An electron and a repulsive charge in a three-quarter ball with a Robin wall: local-energy bounds

In effective atomic units, H = −½∇² + 1/r acts in the 3D continuum region r < 5, 0 < φ < 3π/2, with ∂ψ/∂r = −0.25ψ at r = 5 and ψ = 0 on the flat part of the boundary. The wave function is regular at r = 0. Bound E, the second level with the angular factor (sin θ)^(2/3) sin(2φ/3), from both sides. Levels are counted within that sector.

Bounds, including intermediate ones, are rounded outwards (lower ones down, upper ones up). Gaps and shortfalls come from the printed numbers.

Since 1/r ≥ 0.2, and the second level without it is at least 0.6509, E ≥ 0.8509.

The angular factor is an eigenfunction of the angular Laplacian with eigenvalue −10/9. Put r = 5x and write the radial function as r^(2/3) f(x). On 0 < x < 1,
  Hf = [−3x f″ − 10f′ + 30f]/(150x).
The boundary condition is f′(1) = −(23/12)f(1). Any such f with one simple node and a bounded local energy e = Hf/f is the second eigenfunction of H − e, with eigenvalue 0, so E lies between the extremes of e. The node is put at x = 3/4. For e to stay finite, f needs f′(0) = 3f(0) (the cusp) and f″(3/4) = −(40/9)f′(3/4).

The simplest choice is f = 9693 + 29079x − 130248x² + 125896x³ − 35872x⁴ = (3 − 4x)(3231 + 14001x − 24748x² + 8968x³). Then e = (709803 − 712004x + 134520x²)/(242325 + 1050075x − 1856100x² + 672600x³), which is least near x = 0.70 and greatest at x = 0, so 0.92 ≤ E ≤ 2.93.

Degree 5 allows:
  f = (3 − 4x)(117 + 507x − 59x² − 1157x³ + 664x⁴) = 351 + 1053x − 2205x² − 3235x³ + 6620x⁴ − 2656x⁵,
  f′ = 1053 − 4410x − 9705x² + 26480x³ − 13280x⁴,
  f″ = −4410 − 19410x + 79440x² − 53120x³,
  150x·Hf = 88920x + 89130x² − 600170x³ + 490760x⁴ − 79680x⁵,
  e = (2964 + 6923x − 10775x² + 1992x³)/(1755 + 7605x − 885x² − 17355x³ + 9960x⁴).
Expand both polynomials in x^j(1 − x)^(4 − j):
j | numerator | denominator | ratio
0 | 2964 | 1755 | 1.689
1 | 18779 | 14625 | 1.284
2 | 27778 | 32460 | 0.856
3 | 13067 | 10710 | 1.220
4 | 1104 | 1080 | 1.022
The denominators are positive, so f has no other zero and e is a weighted mean of the ratios. Rows 2 and 0, rounded outwards, prove 0.855 ≤ E ≤ 1.689.

Degree 9 does better:
  f = (3 − 4x)(63 + 273x + 187x² − 524x³ − 597x⁴ + 374x⁵ + 977x⁶ − 937x⁷ + 232x⁸) = 189 + 567x − 531x² − 2320x³ + 305x⁴ + 3510x⁵ + 1435x⁶ − 6719x⁷ + 4444x⁸ − 928x⁹,
  f′ = 567 − 1062x − 6960x² + 1220x³ + 17550x⁴ + 8610x⁵ − 47033x⁶ + 35552x⁷ − 8352x⁸,
  f″ = −1062 − 13920x + 3660x² + 70200x³ + 43050x⁴ − 282198x⁵ + 248864x⁶ − 66816x⁷,
  150x·Hf = 30816x + 95430x² − 92780x³ − 376950x⁴ − 109950x⁵ + 1359974x⁶ − 1303682x⁷ + 417288x⁸ − 27840x⁹,
  e = (5136 + 22753x + 14874x² − 42993x³ − 75649x⁴ + 125797x⁵ − 49551x⁶ + 3480x⁷)/(4725 + 20475x + 14025x² − 39300x³ − 44775x⁴ + 28050x⁵ + 73275x⁶ − 70275x⁷ + 17400x⁸).
Expand both polynomials in x^j(1 − x)^(8 − j):
j | numerator | denominator | ratio
0 | 5136 | 4725 | 1.0870
1 | 63841 | 58275 | 1.0955
2 | 317953 | 289650 | 1.0977
3 | 811680 | 739425 | 1.0977
4 | 1088371 | 1016475 | 1.0707
5 | 774722 | 717675 | 1.0795
6 | 288747 | 268425 | 1.0757
7 | 53811 | 50100 | 1.0741
8 | 3847 | 3600 | 1.0686
Rows 8 and 3, rounded outwards, prove 1.0686 ≤ E ≤ 1.0978.

The next level in the sector is Δ ≈ 1.01 higher. Polynomials that share a numerical solution's node, near x = 0.7514, are fitted to flatten e about its energy. Checked exactly, they give:
degree | lower | upper | gap/Δ | seconds
6 | 0.98 | 1.17 | 0.19 | 0.009
8 | 1.0783 | 1.0852 | 0.0068 | 0.02
10 | 1.08129 | 1.08152 | 2.3e-4 | 0.03
12 | 1.0813932 | 1.0813983 | 5.0e-6 | 0.04
15 | 1.0813957458 | 1.0813957509 | 5.0e-9 | 0.06

At E ≈ 1.081 the eigenfunction's series begins 1 + 3x − 2.78x² − 11.9x³ + 1.24x⁴ + 17.8x⁵, and f/189 begins 1 + 3x − 2.81x² − 12.3x³ + 1.61x⁴ + 18.6x⁵. The printed f of degree 9 has ⟨r⟩ ≈ 2.881, against 2.883 for the eigenfunction (both uncertified). Its bounds are 0.029 Δ apart, while its mean energy is only 1.0e-5 Δ above E (from unrounded values). With the node held at 3/4, the fit of degree 15 gives only 1.069 ≤ E ≤ 1.087, a gap of 0.018 Δ. The comparison bound falls short of the best upper bound by 0.23 Δ (potential's minimum).

Local-energy bounds on the same level as the outer wall moves:
outer wall's r | lower | upper
3.5 | 1.9212 | 1.9213
4.5 | 1.2779 | 1.2780
5 | 1.0813 | 1.0814
6.5 | 0.7207 | 0.7208